Is there a gap in a qutrit chain with the move 102 ↔ 210?

Each site of an infinite chain has the states |0⟩, |1⟩, |2⟩, and H = Σhᵢ, where hᵢ acts on 3 consecutive sites as P₁ + P₂, with orthogonal projectors on
P₁: |102⟩ − 2|210⟩
P₂: the span of |010⟩, |201⟩, |222⟩
Bound Δ, the infimum of the positive spectrum over all finite defects and domain walls between zero-energy states.

All bounds are rounded outwards (lower ones down, upper ones up). The percentage width comes from the printed bounds.

The moves conserve the counts N(1) and N(2). Up to period 3, the repeating patterns on which no term acts are 0, 1, 02, 12, 002, 011, 022, 112 and 122.

Upper bounds. H maps a finite defect in such patterns only to other shapes and positions of it, and any positive level among these is at least Δ. A search of thousands of defects for low levels gave these examples:
- …111 02 000… and …111 21 000… form a closed class, which stays in place. On it 5H = [[1,−2], [−2,4]]. Here there is 1 zero mode, and the next level is 1.
- …000 21 000… and …000 102 000… form a closed class, which stays in place. On it 5H = [[4,−2], [−2,6]]. Here the lowest level is (5 − √5)/5 ≤ 0.5528.
- …000 221 000…, …000 2102 000… and …000 1022 000… form a closed class, which stays in place. On it 5H = [[4,−2,0], [−2,5,−2], [0,−2,6]]. Here the lowest level is 2/5.

On 4 sites, h₁+h₂ splits the strings on which it acts into connected classes:
0010 (and 12 more with this spectrum): 1
0102 0210: [[6,−2], [−2,4]]/5, characteristic polynomial 5x² − 10x + 4, eigenvalues (5 − √5)/5, (5 + √5)/5
1020 2100 (and 2 more with this spectrum): [[1,−2], [−2,4]]/5, eigenvalues 0, 1
1022 2102 2210: [[1,−2,0], [−2,5,−2], [0,−2,4]]/5, eigenvalues 0, 3/5, 7/5
2010 (and 1 more with this spectrum): 2

On 5 sites, h₁+h₂+h₃ has these classes:
00010 (and 44 more with this spectrum): 1
00102 00210 (and 3 more with this spectrum): [[6,−2], [−2,4]]/5, characteristic polynomial 5x² − 10x + 4, eigenvalues (5 − √5)/5, (5 + √5)/5
01010 (and 10 more with this spectrum): 2
01022 02102 02210: [[6,−2,0], [−2,5,−2], [0,−2,4]]/5, eigenvalues 2/5, 1, 8/5
01102 01210 (and 8 more with this spectrum): [[1,−2], [−2,4]]/5, eigenvalues 0, 1
10102 10210 21010: [[6,−2,0], [−2,5,−2], [0,−2,9]]/5, eigenvalues 3/5, 7/5, 2
10220 21020 22100 (and 2 more with this spectrum): [[1,−2,0], [−2,5,−2], [0,−2,4]]/5, eigenvalues 0, 3/5, 7/5
10222 21022 22102 22210: [[6,−2,0,0], [−2,5,−2,0], [0,−2,5,−2], [0,0,−2,9]]/5, characteristic polynomial (x − 1)(x − 2)(25x² − 50x + 17), eigenvalues (5 − 2√2)/5, 1, (5 + 2√2)/5, 2
20102 20210: [[11,−2], [−2,4]]/5, characteristic polynomial 5x² − 15x + 8, eigenvalues (15 − √65)/10, (15 + √65)/10
22222: 3

A short certificate, checked exactly, is M = 0.38{h₁,h₂} + 0.3{h₂,h₃} + 0.32{h₃,h₄} + 0.43{h₁,h₃} + 0.57{h₂,h₄} + {h₁,h₄} + ΣᵢΣ_P aᵢ(P) Pᵢ ≥ 0, where h = ΣP:
projector | a₁, a₂, a₃, a₄ | 1 − Σa
P₁ | 0.21, 0.32, 0.21, 0.16 | 0.1
P₂ | 0.12, 0.17, 0.3, 0.31 | 0.1
The anticommutators have total weight 1 at each distance up to 3, as in H², and farther terms commute and have products ≥ 0. So the translates of M add up to at most H² − 0.1H, and Δ ≥ 0.1.

Lower bounds. Let εₘ be the least nonzero level of m consecutive terms with open ends. Terms more than 2 apart commute, so their products are ≥ 0, and ‖h‖ ≤ 1. Squaring the block and adding its translates, as Knabe did, then gives Δ ≥ (mεₘ − 2²)/(m − 2), which no length below makes positive. More flexibly, a semidefinite program makes Σᵢⱼhᵢhⱼ/(m − |i − j|) − γΣhᵢ/m + Y⊗1 − 1⊗Y ≥ 0 on the block, where Y acts on the excited states of m − 1 terms, within each class of strings that they connect. Over all translates Y cancels and only distant products are missing, so H² ≥ γH and Δ ≥ γ.
m | largest matrix | εₘ ≥ | in the class of | unknowns in Y | γ | seconds
3 | 4 | 2/5 | 01022 | 24 | 0.156 | 0.2
4 | 6 | 2/5 | 001022 | 112 | 0.384 | 0.7
5 | 10 | 0.399999 | 0001022 | 448 | 0.399999 | 3

What mattered at m = 5. Each version of that inequality is limited by a worst block state (uncertified), whose products at distance 0, 1, … add up to about the best γ, in units of its energy. With Y = 0 it has 24, 16, 36, 12, 12% of its energy on successive terms (averaged over degenerate states), whereas Y forces equal shares.
version | % of its energy in the leading parts of h | products by distance | γ
Y = 0 | P₁: 60, P₂: 40 | 1.000, −0.161, −0.724, ≈0, ≈0 | 0.115
no products beyond distance 2 | P₁: 68, P₂: 32 | 1.000, −0.463, −0.319 | 0.218
full | P₁: 72, P₂: 28 | 1.000, −0.600, ≈0, ≈0, ≈0 | 0.399999

So 0.399999 ≤ Δ ≤ 2/5, a width of under 0.001% of the upper bound.